Is Seidl's plan optimal for four electrons with a softened Coulomb repulsion?

On a continuous line, the unit cells from x = 0 to 12 have constant densities ρ = A 0.1, B 0.1, C 0.1, D 0.2, E 0.4, F 0.6, G 0.5, H 0.4, J 0.4, K 0.5, L 0.4, M 0.3. Pairs at distance d repel with w = 1/√(d² + 30.25). V is the least mean repulsion of any plan, a joint distribution of the 4 positions with density ρ.

Bounds on V are rounded outwards (lower ones down, upper ones up), and percentages come from the printed numbers. Numbers after “at least” are rounded down, and those after “within” up, as is the constant κ.

With ∫xρ = 28.3 and ∫x²ρ ≈ 231.33, the mean d² of a pair is at most (2/3)(231.33 − 800.89/4) ≈ 20.7, which would need a fixed centre of mass. As w is falling and convex in d², V ≥ 0.840.

The running totals of ρ are 0.1, 0.2, 0.3, 0.5, 0.9, 1.5, 2, 2.4, 2.8, 3.3, 3.7, 4. Seidl's plan puts particles where they reach t, t + 1, t + 2 and t + 3, for t uniform in (0, 1), moving linearly through
t | positions | repulsion, at the unrounded positions
0 | 0, 5.17, 7, 9.4 | 0.820
0.1 | 1, 5.33, 7.25, 9.6 | 0.843
0.2 | 2, 5.5, 7.5, 9.8 | 0.869
0.3 | 3, 5.67, 7.75, 10 | 0.895
0.4 | 3.5, 5.83, 8, 10.25 | 0.902
0.5 | 4, 6, 8.25, 10.5 | 0.909
0.7 | 4.5, 6.4, 8.75, 11 | 0.908
0.8 | 4.75, 6.6, 9, 11.33 | 0.905
0.9 | 5, 6.8, 9.2, 11.67 | 0.902
1 | 5.17, 7, 9.4, 12 | 0.896
Integrating over t gives V ≤ 0.889929. The plan would be optimal if w were convex in d, but w is concave below d ≈ 3.89. The tangent at d = 7 stays under w down to 0, and using it on that stretch makes w convex and gives V ≥ 0.857847. The two differ because neighbours come within 1.80.

A plan on cell centres becomes a continuous one, with the same distances, when all particles slide together across their cells. This one gives V ≤ 0.8860:
probability | cells | d | repulsion, rounded
0.1 | AGHL | 6, 7, 10, 1, 4, 3 | 0.12286 + 0.11233 + 0.08762 + 0.17889 + 0.14704 + 0.15962 = 0.80836
0.1 | BGHL | 5, 6, 9, 1, 4, 3 | 0.13453 + 0.12286 + 0.09481 + 0.17889 + 0.14704 + 0.15962 = 0.83775
0.1 | CGJK | 4, 6, 7, 2, 3, 1 | 0.14704 + 0.12286 + 0.11233 + 0.17087 + 0.15962 + 0.17889 = 0.89161
0.2 | DGHM | 3, 4, 8, 1, 5, 4 | 0.15962 + 0.14704 + 0.10301 + 0.17889 + 0.13453 + 0.14704 = 0.87013
0.2 | EFJL | 1, 4, 6, 3, 5, 2 | 0.17889 + 0.14704 + 0.12286 + 0.15962 + 0.13453 + 0.17087 = 0.91381
0.2 | EFKK | 1, 5, 5, 4, 4, 0 | 0.17889 + 0.13453 + 0.13453 + 0.14704 + 0.14704 + 0.18182 = 0.92385
0.1 | FFJM | 0, 3, 6, 3, 6, 3 | 0.18182 + 0.15962 + 0.12286 + 0.15962 + 0.12286 + 0.15962 = 0.90640

For a lower bound, take any plan and round each coordinate up or down at random, independently and without bias, to a mesh of spacing h. That adds a variance of h²/6 on average, so if w″ ≤ κ the repulsion rises by at most κh²/6 for each pair, or κh² in all. Here w″ peaks at d² = 45.375, and κ = 0.00122 suffices. Whatever the plan, each cell's weight goes equally to its ends, giving node occupations m. So for any potential u on the nodes, the rounded plan costs at least the mesh bound, Σmu + min(repulsion − Σu), minimized over all their configurations. For h = 1, with an optimal u rounded:
x = 0, 1, 2, 3, 4, 5, 6, 7, 8, 9, 10, 11, 12: m = 0.05, 0.1, 0.1, 0.15, 0.3, 0.5, 0.55, 0.45, 0.4, 0.45, 0.45, 0.35, 0.15; u = 0, 0.0282, 0.0588, 0.092, 0.1255, 0.1554, 0.1752, 0.1835, 0.1807, 0.1669, 0.1419, 0.1096, 0.076
Rounded down, Σmu is 0.57778 and the minimum is 0.30425, with particles at 5, 5, 9 and 10.

Finer meshes, with upper bounds from sliding plans across cells of side h (the best of which stands for V in gap/V), give
h | nodes | mesh bound | κh², rounded up | V ≥ | V ≤ | gap/V | time
1 | 13 | 0.8820 | 0.0013 | 0.8807 | 0.8860 | 0.60% | 0.02 s
1/2 | 25 | 0.88379 | 0.00031 | 0.88348 | 0.88478 | 0.15% | 0.03 s
1/4 | 49 | 0.88422 | 0.00008 | 0.88414 | 0.88447 | 0.037% | 0.1 s
1/8 | 97 | 0.884318 | 0.000020 | 0.884298 | 0.884381 | 0.0094% | 2 s

In the finest mesh plan, particles can coincide, and the centre of mass has variance 0.19, against 0.72 in Seidl's. A particle's mean distance to its nearest neighbour, by its cell, is (uncertified)
cell | A | B | C | D | E | F | G | H | J | K | L | M
Seidl's plan | 4.75 | 3.92 | 3.08 | 2.33 | 1.90 | 1.99 | 1.88 | 2.00 | 2.25 | 2.35 | 2.25 | 2.41
mesh plan | 6.11 | 5.31 | 4.08 | 2.70 | 1.19 | 0.87 | 1.22 | 0.90 | 1.98 | 0.51 | 2.81 | 3.38

The best of these bounds are 0.884298 ≤ V ≤ 0.884381, so Seidl's plan is too high by at least 0.62%. Changing the range in w = 1/√(d² + s), and taking the better of the mesh h = 1/8 and the bounds from Seidl's plan:
s | V ≥ | V ≤ | Seidl's plan | which is
2.25 | 1.645162 | 1.645222 | 1.645222 | within 0.0037%, but not proved optimal
12.25 | 1.179303 | 1.179495 | 1.183278 | too high by at least 0.32%
81 | 0.60337 | 0.60341 | 0.60653 | too high by at least 0.51%
272.25 | 0.35120 | 0.35122 | 0.35213 | too high by at least 0.25%